Which of P, Q, G, T1 and T2 are needed: 8 electrons in 6 orbitals of thioformamide

Thioformamide (CH₃NS, SMILES NC=S). It lies in the xy plane. Bond lengths in Å: N–C 1.34; C–S 1.63; C–H6 1.09. We keep 8 electrons in 6 atom-centred combinations of RHF/cc-pVDZ orbitals, and freeze the other 24. They are 1 = sp(C→H6), 2 = s(H6), 3 = pz(N), 4 = pz(C), 5 = pz(S), 6 = p(S).

H = Σ h_pq E_pq + ½ Σ (pq|rs)(E_pq E_rs − δ_qr E_ps), where E_pq = a_p†a_q + b_p†b_q, and a and b annihilate up and down electrons. Our bounds are for this finite model, defined by these rounded integrals, with h_pq = h_qp, (pq|rs) = (qp|rs) = (rs|pq) and all others zero. All energies are in millihartree.
h11 = −3021, h22 = −2348, h33 = −2477, h44 = −2848, h55 = −2418, h66 = −2425, h12 = −414, h16 = 68, h26 = −29, h34 = −102, h45 = −90
(11|11) = 833, (11|22) = 509, (11|33) = 327, (11|44) = 625, (11|55) = 273, (11|66) = 273, (22|22) = 800, (22|33) = 239, (22|44) = 380, (22|55) = 207, (22|66) = 211, (33|33) = 686, (33|44) = 338, (33|55) = 194, (33|66) = 198, (44|44) = 629, (44|55) = 290, (44|66) = 279, (55|55) = 474, (55|66) = 415, (66|66) = 460
(12|12) = 16, (13|13) = 1, (14|14) = 68, (15|15) = 1, (16|16) = 4, (24|24) = 5, (26|26) = 1, (34|34) = 5, (36|36) = 1, (45|45) = 6, (46|46) = 1, (56|56) = 26
(11|12) = 6, (11|16) = 23, (11|34) = −14, (11|45) = −17, (22|12) = 29, (22|16) = 12, (22|26) = −5, (22|34) = −6, (22|35) = −1, (22|45) = −5, (33|12) = −6, (33|16) = 3, (33|26) = 4, (33|34) = −5, (33|35) = 8, (33|45) = −6, (44|12) = −12, (44|16) = 8, (44|26) = 2, (44|34) = −9, (44|45) = −10, (55|12) = −4, (55|16) = −6, (55|26) = −1, (55|34) = −4, (55|35) = 3, (55|45) = 2, (66|12) = −4, (66|16) = −8, (66|26) = −2, (66|34) = −4, (66|35) = 3, (66|45) = 1
(12|16) = 2, (13|14) = −5, (14|15) = −6, (14|24) = 3, (14|46) = 4, (14|56) = −3, (15|46) = −1, (15|56) = −1, (16|45) = −3, (34|35) = −1

We want the energy E of the lowest singlet to within 0.4. In which order should the standard conditions be added, and which make others redundant? The variational 2-RDM (two-electron reduced density matrix) lower bound, or bootstrap, is a semidefinite program. Its unknowns are the one- and two-body moments (expectation values), and it minimizes ⟨H⟩ under conditions that the true state meets. The moments that it finds, the minimizer, need not be those of any state. They can be taken real, and averaged over spin rotations and the changes of orbitals' signs that leave H unchanged. They obey the sum rules ⟨N⟩ = 8, ⟨E_pq N⟩ = 8⟨E_pq⟩ and ⟨S²⟩ = 0, with ⟨b_p†a_q S₊⟩ = 0 since S₊ = Σ a_p†b_p annihilates a singlet. The usual conditions are ⟨O†O⟩ ≥ 0 for every O that removes two electrons (the P condition), adds two (Q) or moves one (G), and each splits into a singlet and a triplet block by the spin of O. We start with G alone. We leave aside doublet T2, which is by far the largest block. At each step we try several further conditions, and keep the cheapest that meets the target, or else the cheapest that gains at least half as much as the best.

For orbital 1, say, α1 = a1†a1, β1 = b1†b1, α1′ = 1 − α1, n1 = E11, m1 = 2 − n1, q1 = n1 − 1, S1 is its spin, and z1 and s1 project on zero and single occupation. A configuration lists the number of electrons in each orbital. The upper bound comes from a trial state, here the lowest singlet eigenvector, at −12745.387. Its main configurations, with their weights rounded down, are 112112 21.9%, 112022 16.0%, 111122 10.8%, 202112 9.7%, 202022 8.9%, 022112 6.0%. Numbers are computed in floating point unless they are called proved. Proved bounds are rounded outwards. Unproved energies and gains can be off by 1 in their last digit, as we round them so that they add up. Working uses the printed numbers, an expectation value given without working uses the unrounded moments, and a 0 may be a small number rounded.

Step 1. G alone gives −12761.631, which leaves a gap of 16.244. We show a few of the moments, rounded, in units of 10⁻³. We mostly pick ones that differ a lot from the trial state's, or that a test below depends on.
moment | meaning | trial state | minimizer
m6 | holes in p(S) | 28 | 61
s4 | pz(C) singly occupied | 579 | 637
z3 | pz(N) empty | 7 | −15
S3·S4 | spin correlation of pz(N) and pz(C) | −145 | −174
S3·S6 | spin correlation of pz(N) and p(S) | 0 | −29
E16 | an electron from p(S) to sp(C→H6) | −153 | −159
E41² | a pair from sp(C→H6) to pz(C) | −13 | −100
Against the trial state, the minimizer changes the terms of H that move no electrons by −23.91. Among the others, it saves most on moving a pair from sp(C→H6) to pz(C) (−5.87).

To find the numbered tests, we scan thousands of simple inequalities at the minimizer, and pick a few that it breaks, favouring short ones with a large estimated gain.

(1) This tests a diagonal element of Q on pz(N), with u = a3†b3†.
⟨u†u⟩ = ⟨α3′β3′⟩ = −15, which is impossible. The trial state gives 7.3.

Erdahl's T1 condition is ⟨O†O + OO†⟩ ≥ 0 for any sum O of products of three annihilators. The three-body terms cancel. T2 is like T1, but for products of a creator followed by two annihilators. Doublet or quartet limits O to that spin.
A condition's cost is its number of Lagrange multipliers: one for an equation or inequality, and r(r + 1)/2 for each spin block with r rows, which makes 2034 for P, Q and G. Its least eigenvalue is that of its matrix at the current minimizer, in the moments' units, with a row for each distinct product of operators. Its gain is the rise in the bound when we add it and solve again.
condition | cost | least eigenvalue | gain
singlet P | 231 | −27 | 1.702
triplet P | 120 | −0.03 | 0.000
singlet Q | 231 | −66 | 12.564
triplet Q | 120 | −14 | 4.036
doublet T1 | 2485 | −56 | 11.425
quartet T1 | 210 | −8.7 | 1.658
quartet T2 | 4095 | −41 | 14.107
We keep singlet Q, and the gap falls to 3.680.

Step 2. The unit is now 10⁻⁴.
moment | meaning | trial state | minimizer
q5m6 | excess electrons in pz(S) times holes in p(S) | 176 | 288
S1·S2 | spin correlation of sp(C→H6) and s(H6) | −4192 | −4236
S2·S3 | spin correlation of s(H6) and pz(N) | 39 | 14
E41² | a pair from sp(C→H6) to pz(C) | −132 | −363
E21m1 | an electron from sp(C→H6) to s(H6), times holes in sp(C→H6) | 4038 | 4002

(2) This tests the amplitude for moving an electron from sp(C→H6) to s(H6) with the T2 operators u = b1†a1a2 and v = b2†a1a2, writing (u,v) for ⟨u†v + vu†⟩.
(u,u) = ⟨α1β1′α2 + α1′β1α2′⟩ = ⟨β1 − α1β1 + α1α2 − β1α2⟩ = 5682 − 2807 + 143 − 2967 = 51
(v,v) = ⟨α1α2β2′ + α1′α2′β2⟩ = ⟨β2 + α1α2 − α1β2 − α2β2⟩ = 4451 + 143 − 2967 − 1521 = 106
(u,v) = ⟨b2†b1 − b2†b1α1 − b2†b1α2⟩ = 4786 − 2785 − 2081 = −80
For O = 4u + 3v, (O,O) = 16(51) + 9(106) + 24(−80) = −150, which is impossible. The trial state gives 130.

(3) X = α1 + α2 + α5 − α6′ − 1 takes integer values, so X(X − 1) ≥ 0.
⟨½X(X − 1)⟩ = ⟨1 − α1 − α2 − α5 + 2 α6′ + α1α2 + α1α5 − α1α6′ + α2α5 − α2α6′ − α5α6′⟩ = 10000 − 5682 − 4451 − 7361 + 2(166) + 143 + 4212 − 159 + 3274 − 157 − 159 = −8, which is impossible. The trial state gives 0.8.

condition | cost | least eigenvalue | gain
singlet P | 231 | −79 | 0.506
triplet P | 120 | −4.2 | 0.038
triplet Q | 120 | −25 | 1.513
doublet T1 | 2485 | −75 | 2.644
quartet T1 | 210 | −13 | 0.591
quartet T2 | 4095 | −51 | 3.113
The last addition has raised the gain of triplet P from 0.000 to 0.038. We keep doublet T1, and the gap falls to 1.036.

Step 3.
moment | meaning | trial state | minimizer
m3m6 | holes in pz(N) times holes in p(S) | 86 | 142
q5m6 | excess electrons in pz(S) times holes in p(S) | 176 | 261
S2·S5 | spin correlation of s(H6) and pz(S) | 95 | 114
S5·S6 | spin correlation of pz(S) and p(S) | 0 | −9
E16 | an electron from p(S) to sp(C→H6) | −1528 | −1557

(4) This tests the amplitude for moving an electron from p(S) to sp(C→H6) with the Q operators u = b5†b6† and v = b1†b5†.
⟨u†u⟩ = ⟨β5′β6′⟩ = ⟨β6′ − β5β6′⟩ = 158 − 147 = 11
⟨v†v⟩ = ⟨β1′β5′⟩ = ⟨1 − β1 − β5 + β1β5⟩ = 10000 − 5683 − 7357 + 4210 = 1170
⟨u†v⟩ = ⟨b1†b6 − b1†b6β5⟩ = −779 − (−620) = −159
For O = 7u + v, ⟨O†O⟩ = 49(11) + 1170 + 14(−159) = −517, which is impossible. The trial state gives 12.9.

(5) This tests the amplitude for moving an electron from pz(C) to pz(S) with the T2 operators u = a6†a3a4 and v = a6†a3a5.
(u,u) = ⟨α3α4α6′ + α3′α4′α6⟩ = ⟨α3′ − α3′α4 − α3′α6′ + α4α6′⟩ = 1506 − 1509 − 37 + 53 = 13
(v,v) = ⟨α3α5α6′ + α3′α5′α6⟩ = ⟨α3′ − α3′α5 − α3′α6′ + α5α6′⟩ = 1506 − 1504 − 37 + 147 = 112
(u,v) = ⟨−a5†a4α3′ + a5†a4α6′⟩ = −(−3) + 52 = 55
For O = 2u − v, (O,O) = 4(13) + 112 − 4(55) = −56, which is impossible. The trial state gives 10.9.

condition | cost | least eigenvalue | gain
singlet P | 231 | −4.7 | 0.051
triplet P | 120 | 7.1 | 0.000
triplet Q | 120 | −16 | 0.629
quartet T1 | 210 | −5.5 | 0.093
quartet T2 | 4095 | −15 | 0.856
We keep quartet T2, and the gap falls to 0.180.

That meets the target. Have later blocks made earlier ones redundant? We try without each, as long as one of P, Q and G stays whole to keep the moments bounded.
without | cost saved | gap
singlet Q | 231 | 0.440
doublet T1 | 2485 | 0.567
quartet T2 | 4095 | 1.036
The target needs each of these.

T2′ extends T2 by letting each of its two squares add its own single annihilators, on any of the same orbitals, to O.
We are left with singlet G, triplet G, singlet Q, doublet T1 and quartet T2, which cost 8143 and leave 0.180. For comparison, P, Q and G leave 1.494, and all nine blocks leave 0.122. Adding all of T2′ to those, at a cost of 30201, would leave 0.010.

For the conditions that we kept, the Lagrange multipliers write H as a constant plus terms with nonnegative expectation values (a sum-of-squares certificate, too long to print). Rounding them and the trial state, checking in exact arithmetic and rounding the result outwards proves −12745.568 ≤ E ≤ −12745.387.
Evaluating the certificate in the trial state shows where the remaining gap is, rounded so as to add up: 0.063 in singlet G, 0.015 in triplet G, 0.014 in singlet Q, 0.042 in doublet T1 and 0.046 in quartet T2.